37 particles with the Coulomb repulsion 1/r in a periodic 2D cell

37 identical classical particles lie in a periodic cell of area 37, which is a √3 : 2 rectangle. They and their images interact by v(r) = 1/r, in a uniform neutralizing background. Enclose e₀, the least value of the energy per particle e.

Bounds, including those on the frustration, are rounded outwards (lower ones down, upper ones up) after allowing for numerical error, which can move even a round value. Gaps come from the printed bounds.

The edges are 5.661, 6.536, and the wave exp(2πik·x) with indices (n₁ n₂) has k² = q/128.172, where q = 4n₁² + 3n₂². Take Ewald's split v = s + w with s = erfc(√π r)/r, and let a hat denote the Fourier transform. Then e = b + ½ Σ s(r) + ½ Σ m ŵ(k). The first sum is over a particle's partners and images, averaged over particles, and the second over k ≠ 0, with m = |Σ exp(2πik·x)|²/1369. The constant is b = [−ŝ(0) − w(0)]/2 = −2. Both sums are nonnegative, so e₀ ≥ −2.0001.

A Bravais lattice fits if its reciprocal basis has integer indices with determinant ±37. The best found are:
basis | q | first three r (partners) | ½ Σ s | ½ Σ m ŵ | e, at most
(5 3) (4 −5) | 127, 139 | 0.995 (2), 1.041 (2), 1.237 (2) | 0.022931 | 0.022931 | −1.95413
(5 −2) (1 7) | 112, 151 | 0.935 (2), 1.085 (2), 1.307 (2) | 0.02733 | 0.02733 | −1.9453
(1 6) (6 −1) | 112, 147 | 0.935 (2), 1.071 (2), 1.388 (2) | 0.0278 | 0.0278 | −1.9444
(3 5) (5 −4) | 111, 148 | 0.931 (2), 1.075 (2), 1.422 (4) | 0.02823 | 0.02823 | −1.9435
The best of 304 numerical descents is lower by 0.00277. A particle's nearest partners average 0.054 at 0.92, 0.22 at 0.94, 0.43 at 0.99–1.00, 0.22 at 1.02, 4 at 1.04–1.12 and 0.76 at 1.15–1.17, and its verified energy gives e₀ ≤ −1.95690.

Following Delsarte and Yudin, move a function g(x) = Σ g_k cos(2πk·x)/37 from the first sum to the second. Both stay nonnegative if g lies below s summed over images and g_k ≥ −ŵ(k), and the bound rises by [g₀ − g(0)]/2. Linear programs find g, and Taylor bounds on boxes prove the inequality. Gaps are relative to the 0.0431 between b and the upper bound. Unused waves have g_k = 0, so their ½ Σ m ŵ is dropped, which is listed for the best trial on the same scale. The relaxed (dual) optimum can give an unused wave an impossible m ≤ −0.002, and the first with k² < 5.5 is named.
q up to | waves | lower bound | gap | dropped | violated | seconds
43 | 40 | −1.9959 | 90% | 49% | m(3 2) = −0.54 | 0.1
84 | 78 | −1.9844 | 64% | 48% | m(2 5) = −0.37 | 0.2
139 | 122 | −1.9807 | 55% | 42% | m(0 7) = −0.082 | 0.2
283 | 258 | −1.96071 | 8.8% | under 0.1% | m(6 7) = −0.10 | 0.4
427 | 386 | −1.96028 | 7.8% | under 0.1% | m(6 10) = −0.11 | 0.8
643 | 584 | −1.96025 | 7.8% | under 0.1% | m(4 14) = −0.020 | 1.6
So −1.96025 ≤ e₀ ≤ −1.95690.

Some waves of the best certificate, with m averaged over those related by symmetry (uncertified; 0 means zero within the solvers' tolerance):
indices | number | q | k | ŵ | ŵ + g_k | m, relaxed | m, trial
(0 1) | 2 | 3 | 0.153 | 4.58 | 4.63 | 0 | 8×10⁻⁷
(1 0) | 2 | 4 | 0.177 | 3.72 | 3.77 | 0 | 6×10⁻⁹
(1 1) | 4 | 7 | 0.234 | 2.39 | 2.42 | 0 | 2×10⁻⁶
(2 4) | 4 | 64 | 0.707 | 0.108 | 0.0880 | 0 | 0.0016
(3 5) | 4 | 111 | 0.931 | 0.0211 | 0.00611 | 0 | 0.0028
(1 6) | 4 | 112 | 0.935 | 0.0205 | 0.00518 | 0 | 0.0018
(4 4) | 4 | 112 | 0.935 | 0.0205 | 0.00534 | 0 | 0.0095
(5 2) | 4 | 112 | 0.935 | 0.0205 | 0.00510 | 0 | 0.0090
(2 6) | 4 | 124 | 0.984 | 0.0139 | 0.0015 | 0 | 0.0001
(5 3) | 4 | 127 | 0.995 | 0.0126 | 0.00084 | 0 | 0.034
(4 5) | 4 | 139 | 1.041 | 0.00869 | 0 | 0.10 | 0.029
(3 6) | 4 | 144 | 1.060 | 0.00744 | 0 | 0.41 | 0.77
(6 0) | 2 | 144 | 1.060 | 0.00744 | 0 | 0.30 | 0.68
(0 7) | 2 | 147 | 1.071 | 0.00678 | 0 | 0.090 | 0.022
(6 1) | 4 | 147 | 1.071 | 0.00678 | 0 | 0.12 | 0.023
(5 4) | 4 | 148 | 1.075 | 0.00658 | 0 | 0.23 | 0.028
(1 7) | 4 | 151 | 1.085 | 0.00600 | 0 | 0.15 | 0.0098
(6 2) | 4 | 156 | 1.103 | 0.00515 | 0 | 0.16 | 0.011
(2 7) | 4 | 163 | 1.128 | 0.00417 | 0 | 0.10 | 2×10⁻⁶
(6 3) | 4 | 171 | 1.155 | 0.00328 | 1.1×10⁻⁵ | 0 | 0.0044
(4 6) | 4 | 172 | 1.158 | 0.00318 | 0 | 0.038 | 0.015
Over all waves, and from unrounded values, the trial's ½ Σ (ŵ + g_k) m is 54% of the gap, with 9% from (2 4), and its pairs' s − g is the rest.

The infinite triangular crystal has e = −1.960516. This cell provably frustrates it, by between 0.00026 and 0.0037 per particle.